Consistent marginals for the spin-3/2 XYZ J₁–J₂ chain with a field along z and biquadratic exchange

Each site n ∈ ℤ has a spin Sₙ of length 3/2 (ħ = 1), and

H = Σₙ [SˣₙSˣₙ₊₁ + 0.75 SʸₙSʸₙ₊₁ + 1.5 SᶻₙSᶻₙ₊₁ − SˣₙSˣₙ₊₂ − 0.75 SʸₙSʸₙ₊₂ − 1.5 SᶻₙSᶻₙ₊₂ − 3 Sᶻₙ − 0.2 (Sₙ·Sₙ₊₁)²].

Bound the ground-state energy per site, e, by requiring a cluster's density matrix to look translation invariant.

Gaps and percentages come from the printed, rounded numbers, unless stated otherwise.

On S₁S₂S₃, sharing each term equally among its copies gives

K = (1/2) (Sˣ₁Sˣ₂ + Sˣ₂Sˣ₃) + (3/8) (Sʸ₁Sʸ₂ + Sʸ₂Sʸ₃) + (3/4) (Sᶻ₁Sᶻ₂ + Sᶻ₂Sᶻ₃) − Sˣ₁Sˣ₃ − (3/4) Sʸ₁Sʸ₃ − (3/2) Sᶻ₁Sᶻ₃ − Sᶻ₁ − Sᶻ₂ − Sᶻ₃ − (1/10) [(S₁·S₂)² + (S₂·S₃)²],

whose translates add up to H. The sectors of K begin at −8.375 for even parity of the number of steps down from all spins up and −10.309 for odd. So e ≥ −10.309 (bounds are verified and rounded outwards). Averaged over translations, the true state has the same reduced density matrix (marginal) on S₁S₂ and S₂S₃, and minimizing ⟨K⟩ under that condition raises the bound to −8.693. To see what matters, each row below requires one more operator to have the same mean on all its copies in the cluster. Each was picked for its gain and simplicity, from up to 13 tried at that step. Any last rows that gained almost nothing are left out.

operator | copies' means in the previous optimal density matrix | e ≥ | part of the full gain so far | lost if only this row is dropped (from unrounded values)
Sᶻₙ | 1.42, −1.33, 1.42 | −8.858 | 90% | 1%
(Sᶻₙ)² | 2.04, 1.91, 2.04 | −8.781 | 95% | 6%
(Sˣₙ)² | 1.044, 0.968, 1.044 | −8.770 | 95% | 0.4%
Sᶻₙ(Sᶻₙ₊₁)² | 0.028, −0.020 | −8.766 | 95% | 1%
(Sᶻₙ)³ | 0.115, 0.152, 0.108 | −8.745 | 97% | 1%

The multipliers of these conditions add terms that cancel between translates. Rounded, they give the certificate

K′ = 0.5 Sˣ₁Sˣ₂ + 0.5 Sˣ₂Sˣ₃ + 0.375 Sʸ₁Sʸ₂ + 0.375 Sʸ₂Sʸ₃ + 0.75 Sᶻ₁Sᶻ₂ + 0.75 Sᶻ₂Sᶻ₃ − Sˣ₁Sˣ₃ − 0.75 Sʸ₁Sʸ₃ − 1.5 Sᶻ₁Sᶻ₃ − Sᶻ₁ − 2.4 Sᶻ₂ + 0.4 Sᶻ₃ − 0.1 (S₁·S₂)² − 0.1 (S₂·S₃)² + 0.8 (Sᶻ₁)² − 1.6 (Sᶻ₂)² + 0.8 (Sᶻ₃)² + 0.1 (Sˣ₁)² − 0.2 (Sˣ₂)² + 0.1 (Sˣ₃)² + 0.6 Sᶻ₁(Sᶻ₂)² − 0.6 Sᶻ₂(Sᶻ₃)² − 0.2 (Sᶻ₁)³ + (Sᶻ₂)³ − 0.8 (Sᶻ₃)³.

The sectors of K′ begin at −8.641 for even parity and −8.8335 for odd. So e ≥ −8.834. The last row's −8.745 uses the multipliers before rounding, and the full −8.693 uses all the conditions, in separate certificates.

Matrix-product states of bond dimension χ give e ≤ −8.486 (χ = 2), −8.520 (χ = 4) and −8.522 (χ = 8 to 32). The best product state found has −8.213, so the correlation energy is about 0.309. The table's three lower bounds impose no condition, equal means for the terms of H, and equal marginals. The gap from the third to −8.522 is given relative to the correlation energy.

cluster | states | no condition | terms of H | marginals | gap | time
S₁S₂S₃ | 64 | −10.309 | −8.858 | −8.693 | 55% | 0.3 s
S₁…S₄ | 256 | −8.684 | −8.628 | −8.621 | 32% | 1 s

Hence −8.621 ≤ e ≤ −8.522. The lower bound comes from the marginals on S₁…S₄, by a separate certificate that is not printed. On S₁…S₄, operators outside H close 7% of the gap left at −8.628.

uncertified mean (a selection) | optimum on 3 spins | on 4 | trial state
SˣₙSˣₙ₊₁ | −0.482 | −0.382 | −0.238
SʸₙSʸₙ₊₁ | −0.274 | −0.274 | −0.208
SᶻₙSᶻₙ₊₁ | −1.974 | −2.028 | −2.137
SˣₙSˣₙ₊₂ | 0.430 | 0.236 | 0.076
SʸₙSʸₙ₊₂ | −0.149 | 0.020 | 0.011
SᶻₙSᶻₙ₊₂ | 1.955 | 1.990 | 2.114
Sᶻₙ | 0.007 | 0.005 | 0.001
(Sₙ·Sₙ₊₁)² | 8.861 | 8.702 | 8.335

The optimum has entropy 1.00 bits on S₁S₂S₃ but 1.52 on S₁S₂, a drop that no translation-invariant state can have. On S₁…S₄ the drop is 1.4 bits.

With coefficient g on O = (Sₙ·Sₙ₊₁)², equal marginals within S₁S₂S₃ and freshly optimized trial states with χ ≤ 16 give:

g | e ≥ | e ≤ | product state | gap | ⟨O⟩ at the optimum | in the trial state
−0.1 | −7.816 | −7.696 | −7.481 | 56% | 8.647 | 8.186
−0.2 | −8.693 | −8.522 | −8.213 | 55% | 8.861 | 8.335
−0.3 | −9.587 | −9.362 | −8.944 | 54% | 9.014 | 8.460
−0.4 | −10.494 | −10.213 | −9.675 | 52% | 9.129 | 8.565
−0.6 | −12.344 | −11.944 | −11.138 | 50% | 9.369 | 8.732